H₄³⁺ as a chain of two pairs, lowest δ state: a lower bound from the local energy of a combination of Slater functions

An electron moves around these fixed nuclei, with positions (x, y, z) in bohr:
  1: charge 1 at (0, 0, −5.6)
  2: charge 1 at (0, 0, −2.4)
  3: charge 1 at (0, 0, 2.4)
  4: charge 1 at (0, 0, 5.6)
E is the lowest level that is odd in x and y. In atomic units, without the constant repulsion between the nuclei, H = −∇²/2 + V, where V is the sum over the nuclei of −(charge)/(distance from the nucleus). The lowest such state is χ = xy times a positive function, as it has no nodes beyond those that its symmetry forces. Since ∇²χ = 0, ∇²(χf) = χΔf, where Δf = ∇²f + 2∇χ·∇f/χ.
A variational calculation with many Gaussians gives E ≈ −0.4674 (computed). The task is to prove a lower bound without a basis set.

Terms that are alike share a coefficient, and are written as sums:
  Σ is over all the nuclei
  Σ_A is over nuclei 1 and 4
  Σ_B is over nuclei 2 and 3
  Σ_K is over the pairs (1, 2) and (4, 3), 3.2 apart
  Σ_L is over the pair (2, 3), 4.8 apart
Inside a sum, a is the electron's distance from the first nucleus and b from the second. So |∇a| = 1 and Δa = 6/a, and c = ∇a·∇b is the cosine of the angle between the directions to the two nuclei. Also r² = x² + y² + z².

For a positive function P, which may have cusps but no kink across a surface, the local energy of φ = χP is
  W = Hφ/φ = V − ΔP/(2P).
For any state ψ of this symmetry, integration by parts gives ⟨ψ|H − W|ψ⟩ = ∫|∇ψ − ψ∇φ/φ|²/2 ≥ 0, so E ≥ inf W (Barta's inequality). If P is a linear combination of fixed functions, W ≥ a given bound is one linear constraint on the coefficients for each point, so the best bound comes from linear programs, and needs no integrals. Only a few constraints are active. Adding a multiple of f to P changes W at the rate ((V − W)f − Δf/2)/P. The sum of these rates, weighted by the active constraints' Lagrange multipliers, is the rate at which the best bound starts to change, so it gives the coefficient's sign. The exception is an f that outgrows P far away, as a negative coefficient would then make P negative. Limits are for ε → 0⁺. Where W diverges, the constraint is that its leading coefficient is not negative, and the rates are those of that coefficient. The rates use the printed coefficients. Multipliers and optimized values are only computed. The multipliers add up to 1, apart from those where W diverges, and negligible ones are left out. “Proved” means that P > 0 and W ≥ the bound were verified for all configurations by interval arithmetic on boxes, with 1/r as a coordinate far away, and with each pole bounded through its coefficient. Proved bounds are rounded down, and the gaps and their percentages come from the bounds and E as printed.

Far away, W tends to −k²/2 if P falls off as exp(−kr), so the bound can only approach E if k ≤ √(−2E) ≈ 0.967. Start with equal orbitals on all the nuclei, P = Σ(exp(−0.82a)). At a nucleus, W has a pole with coefficient 2.46/P minus the charge. For one nucleus of each kind:
  nucleus 1: P ≈ 1.074, coefficient 1.291
  nucleus 2: P ≈ 1.093, coefficient 1.251
No pole is negative, and E ≥ −0.561 is proved, which leaves a gap of 0.094 to the computed E. W is lowest at (2.6, 0, 0), 3.5 from nuclei 2 and 3, which is constraint (1).

Each new term comes from a scan of simple ones, with exponents and constants sized from the variational calculation. Every candidate in turn is added, with all the coefficients roughly optimized, and is set aside if that fails or makes them very large. One of the rest is picked by how close its bound comes to the computed E, with a penalty for a long formula. The other candidates shown are sampled afterwards, favouring those that gain, but leaving out any that beat it or nearly tie. Pairs of the candidates shown are tried too, though some may be skipped. A pair is kept only if it looks clearly better than those tried that include the term picked and have no tiny coefficient. The search also tries dropping a term that it added earlier. These tries are reported only when they are adopted.

Round 1. About 70 candidates are tried for a term βf, including these:
  f = Σ_A(exp(−0.82a)/(10 + a)), Δf = Σ_A((−4.92/(a(10 + a)) + 0.6724/(10 + a) − 6/(a(10 + a)²) + 1.64/(10 + a)² + 2/(10 + a)³) exp(−0.82a)).
  f = Σ_L(exp(−0.164a − 0.656b) + exp(−0.656a − 0.164b)), Δf = Σ_L((−0.984/a − 3.936/b + 0.026896(17 + 8c)) exp(−0.164a − 0.656b) + (−3.936/a − 0.984/b + 0.026896(17 + 8c)) exp(−0.656a − 0.164b)).
  f = Σ_K(a² exp(−0.82b)), Δf = Σ_K((14 − 4.92a²/b + 0.6724a² − 3.28ac) exp(−0.82b)). It outgrows P far away, so β ≥ 0.
  f = Σ_K(ab exp(−0.75a − 0.75b)), Δf = Σ_K((6a/b + 6b/a − 6a − 6b + 2c + 1.125ab − 1.5ac − 1.5bc + 1.125abc) exp(−0.75a − 0.75b)).
  f = Σ_K(exp(−0.164a − 0.656b)), Δf = Σ_K((−0.984/a − 3.936/b + 0.026896(17 + 8c)) exp(−0.164a − 0.656b)).
With all the coefficients optimized again:
  f | rate at (1) | best β | bound
  Σ_A(exp(−0.82a)/(10 + a)) | −0.0019 | −7.8 | −0.546
  Σ_L(exp(−0.164a − 0.656b) + exp(−0.656a − 0.164b)) | 0.12 | 3.8 | −0.494
  Σ_K(a² exp(−0.82b)) | 3.2 | 0.028 | −0.516
  Σ_K(ab exp(−0.75a − 0.75b)) | −0.032 | −0.54 | −0.541
  Σ_K(exp(−0.164a − 0.656b)) | −0.012 | −0.85 | −0.551
Keep Σ_L(exp(−0.164a − 0.656b) + exp(−0.656a − 0.164b)), so that P = Σ(exp(−0.82a)) + β Σ_L(exp(−0.164a − 0.656b) + exp(−0.656a − 0.164b)).
With β = 3.8, E ≥ −0.494 is proved, which leaves a gap of 0.027.
At the optimum, the active constraints are:
  (1) (4.9, 0, 0), 5.5 from nuclei 2 and 3: multiplier 0.69
  (2) (2.9, 0, 4.2), 3.2 from nucleus 4: multiplier 0.31

Round 2. About 70 candidates are tried for a term γf, including these:
  f = Σ_K((b − a) exp(−0.82b)), Δf = Σ_K((−6/a + 6/b − 4.92(b − a)/b + 1.64(c − 1) + 0.6724(b − a)) exp(−0.82b)).
  f = Σ_K(b exp(−0.82a)), Δf = Σ_K((6/b − 4.92b/a + 0.6724b − 1.64c) exp(−0.82a)). It outgrows P far away, so γ ≥ 0.
  f = Σ_B(a exp(−1.5a)), Δf = Σ_B((6/a − 12 + 2.25a) exp(−1.5a)).
  f = z² exp(−1.5√(20 + r²)), Δf = (2 + 2.25r²z²/(20 + r²) + 1.5r²z²/((20 + r²)√(20 + r²)) − 16.5z²/√(20 + r²)) exp(−1.5√(20 + r²)).
  f = Σ_K(exp(−0.41a − 0.41b)/(a + b)), Δf = Σ_K((−2.46/(a(a + b)) − 2.46/(b(a + b)) + 0.3362(1 + c)/(a + b) − 6/(a(a + b)²) − 6/(b(a + b)²) + 1.64(1 + c)/(a + b)² + 4(1 + c)/(a + b)³) exp(−0.41a − 0.41b)).
  f = Σ_L(exp(−0.75a − 0.75b)), Δf = Σ_L((−4.5/a − 4.5/b + 1.125 + 1.125c) exp(−0.75a − 0.75b)).
  f = Σ_K((b² − a²) exp(−1.5b)), Δf = Σ_K((9a²/b − 15b − 2.25a² + 6ac + 2.25b²) exp(−1.5b)).
With all the coefficients optimized again:
  f | rates at (1), (2) | weighted sum | best γ | bound
  Σ_K((b − a) exp(−0.82b)) | −0.0059, 0.11 | 0.030 | 0.92 | −0.4849
  Σ_K(b exp(−0.82a)) | −0.023, −0.044 | −0.030 | no gain (meaning under about 1% of what is left to gain)
  Σ_B(a exp(−1.5a)) | −0.0072, 0.0018 | −0.0044 | −0.58 | −0.4920
  z² exp(−1.5√(20 + r²)) | −0.00042, 0.00027 | −0.00021 | −5.3 | −0.4930
  Σ_K(exp(−0.41a − 0.41b)/(a + b)) | −0.0010, 0.0053 | 0.00095 | 2.0 | −0.4932
  Σ_L(exp(−0.75a − 0.75b)) | −0.00055, −0.00050 | −0.00053 | −6.2 | −0.4904
  Σ_K((b² − a²) exp(−1.5b)) | 0.035, 0.11 | 0.058 | 0.087 | −0.4898
Keep Σ_K((b − a) exp(−0.82b)), so that P = Σ(exp(−0.82a)) + β Σ_L(exp(−0.164a − 0.656b) + exp(−0.656a − 0.164b)) + γ Σ_K((b − a) exp(−0.82b)).
With γ = 0.9 and β = 13.3, E ≥ −0.4851 is proved, which leaves a gap of 0.018.
At the optimum, the active constraints are:
  (1) (5.1, 0, 0), 5.6 from nuclei 2 and 3: multiplier 0.86
  (2) (2.9, 0, 4.8), 3.0 from nucleus 4: multiplier 0.14
  (3) (ε, 0, 2.4), on nucleus 3: the coefficient of 1/ε in W, multiplier 0.0042

Round 3. About 70 candidates are tried for a term δf, including these:
  f = Σ_B(a exp(−1.5a)).
  f = Σ_K((b² − a²) exp(−3b)), Δf = Σ_K((18a²/b − 30b − 9a² + 12ac + 9b²) exp(−3b)).
  f = Σ_K((b² − a²) exp(−1.5b)).
  f = Σ_K((a² − b²) exp(−1.5a)), Δf = Σ_K((−15a + 9b²/a + 2.25a² − 2.25b² + 6bc) exp(−1.5a)).
With all the coefficients optimized again:
  f | rates at (1), (2), (3) | weighted sum | best δ | bound
  Σ_B(a exp(−1.5a)) | −0.0028, −0.0021, −0.63 | −0.0053 | −2.7 | −0.4779
  Σ_K((b² − a²) exp(−3b)) | 0.000025, −0.0000065, −17 | −0.071 | −2.1 | −0.4823
  Σ_K((b² − a²) exp(−1.5b)) | 0.013, 0.033, −7.5 | −0.016 | −0.13 | −0.4842
  Σ_K((a² − b²) exp(−1.5a)) | −0.00092, 0.050, −0.018 | 0.0061 | no gain
Keep Σ_B(a exp(−1.5a)), so that P = Σ(exp(−0.82a)) + β Σ_L(exp(−0.164a − 0.656b) + exp(−0.656a − 0.164b)) + γ Σ_K((b − a) exp(−0.82b)) + δ Σ_B(a exp(−1.5a)).
With δ = −2.6, γ = 1.1 and β = 14.6, E ≥ −0.4783 is proved, which leaves a gap of 0.011.
At the optimum, the active constraints are:
  (1) (5.4, 0, 0), 5.9 from nuclei 2 and 3: multiplier 0.85
  (2) (2.5, 0, 4.6), 2.7 from nucleus 4: multiplier 0.11
  (3) (1.6, 0, 2.5), 1.6 from nucleus 3: multiplier 0.04

Round 4. So far k = 0.82. Try other values in P = Σ(exp(−ka)) + β Σ_L(exp(−0.8ka − 0.2kb) + exp(−0.2ka − 0.8kb)) + γ Σ_K((b − a) exp(−kb)) + δ Σ_B(a exp(−1.5a)), optimizing the coefficients for each:
  k = 0.69: −0.5085
  k = 0.77: −0.4789
  k = 0.82: −0.4779
  k = 0.84: −0.4807
  k = 0.9: set aside (meaning that the optimization failed, or made a coefficient far larger)
  k = 0.96: set aside
So k stays at 0.82.

Round 5. About 70 candidates are tried for a term ηf, including these:
  f = Σ_K((a − b)² exp(−0.41a − 0.41b)), Δf = Σ_K((12(a − b)/a − 2.46(a − b)²/a − 12(a − b)/b − 2.46(a − b)²/b + 4(1 − c) + 0.3362(1 + c)(a − b)²) exp(−0.41a − 0.41b)).
  f = exp(−1.5√(20 + r²)), Δf = (2.25r²/(20 + r²) + 1.5r²/((20 + r²)√(20 + r²)) − 10.5/√(20 + r²)) exp(−1.5√(20 + r²)).
  f = Σ_A(a³ exp(−0.82a)), Δf = Σ_A((24a − 9.84a² + 0.6724a³) exp(−0.82a)). It outgrows P far away, so η ≥ 0.
  f = Σ_K((a − b) exp(−0.82a)), Δf = Σ_K((6/a − 4.92(a − b)/a − 6/b + 1.64(c − 1) + 0.6724(a − b)) exp(−0.82a)).
  f = exp(−0.82√(20 + r²)), Δf = (0.6724r²/(20 + r²) + 0.82r²/((20 + r²)√(20 + r²)) − 5.74/√(20 + r²)) exp(−0.82√(20 + r²)).
With all the coefficients optimized again:
  f | rates at (1), (2), (3) | weighted sum | best η | bound
  Σ_K((a − b)² exp(−0.41a − 0.41b)) | 0.0016, −0.095, 0.19 | −0.0015 | no gain
  exp(−1.5√(20 + r²)) | −0.000013, −0.000017, −0.000026 | −0.000014 | −310 | −0.4749
  Σ_A(a³ exp(−0.82a)) | −0.15, −1.9, −1.1 | −0.38 | no gain
  Σ_K((a − b) exp(−0.82a)) | −0.0012, 0.021, 0.022 | 0.0022 | 0.088 | −0.4778
  exp(−0.82√(20 + r²)) | 0.00087, −0.0012, −0.0022 | 0.00052 | 5.0 | −0.4757
Keep exp(−1.5√(20 + r²)), so that P = Σ(exp(−0.82a)) + β Σ_L(exp(−0.164a − 0.656b) + exp(−0.656a − 0.164b)) + γ Σ_K((b − a) exp(−0.82b)) + δ Σ_B(a exp(−1.5a)) + η exp(−1.5√(20 + r²)).
With η = −300, δ = −2.9, γ = 1.3 and β = 17.04, E ≥ −0.4751 is proved, which leaves a gap of 0.0077.
At the optimum, the active constraints are:
  (1) (4.4, 0, 0), 5.0 from nuclei 2 and 3: multiplier 0.8
  (2) (2.5, 0, 4.6), 2.7 from nucleus 4: multiplier 0.14
  (3) (1.7, 0, 2.5), 1.7 from nucleus 3: multiplier 0.06

Round 6. About 70 candidates are tried for a term ζf, including these:
  f = z² exp(−1.5√(20 + r²)).
  f = Σ_A(a exp(−1.5a)), Δf = Σ_A((6/a − 12 + 2.25a) exp(−1.5a)).
  f = Σ_L((a + b) exp(−0.41a − 0.41b)), Δf = Σ_L((6/a − 2.46(a + b)/a + 6/b − 2.46(a + b)/b − 1.64(1 + c) + 0.3362(1 + c)(a + b)) exp(−0.41a − 0.41b)). It outgrows P far away, so ζ ≥ 0.
  f = Σ_B(exp(−0.82a)), Δf = Σ_B((0.6724 − 4.92/a) exp(−0.82a)).
With all the coefficients optimized again:
  f | rates at (1), (2), (3) | weighted sum | best ζ | bound
  z² exp(−1.5√(20 + r²)) | −0.00018, 0.0000095, 0.00025 | −0.00013 | −21 | −0.4725
  Σ_A(a exp(−1.5a)) | −0.00038, 0.016, −0.0033 | 0.0017 | 0.27 | −0.4745
  Σ_L((a + b) exp(−0.41a − 0.41b)) | 0.012, −0.031, −0.032 | 0.0033 | 0.22 | −0.4745
  Σ_B(exp(−0.82a)) | −0.0035, −0.0032, 0.045 | −0.00055 | −0.84 | −0.4745
Keep z² exp(−1.5√(20 + r²)), so that P = Σ(exp(−0.82a)) + β Σ_L(exp(−0.164a − 0.656b) + exp(−0.656a − 0.164b)) + γ Σ_K((b − a) exp(−0.82b)) + δ Σ_B(a exp(−1.5a)) + η exp(−1.5√(20 + r²)) + ζz² exp(−1.5√(20 + r²)).
With ζ = −20, η = −370, δ = −2.57, γ = 1.2 and β = 15.67, E ≥ −0.4726 is proved, which leaves a gap of 0.0052.

In all, P = Σ(exp(−0.82a)) + 15.67 Σ_L(exp(−0.164a − 0.656b) + exp(−0.656a − 0.164b)) + 1.2 Σ_K((b − a) exp(−0.82b)) − 2.57 Σ_B(a exp(−1.5a)) − 370 exp(−1.5√(20 + r²)) − 20z² exp(−1.5√(20 + r²))
gives E ≥ −0.4726. The gap is 1.1% of the binding energy, −E.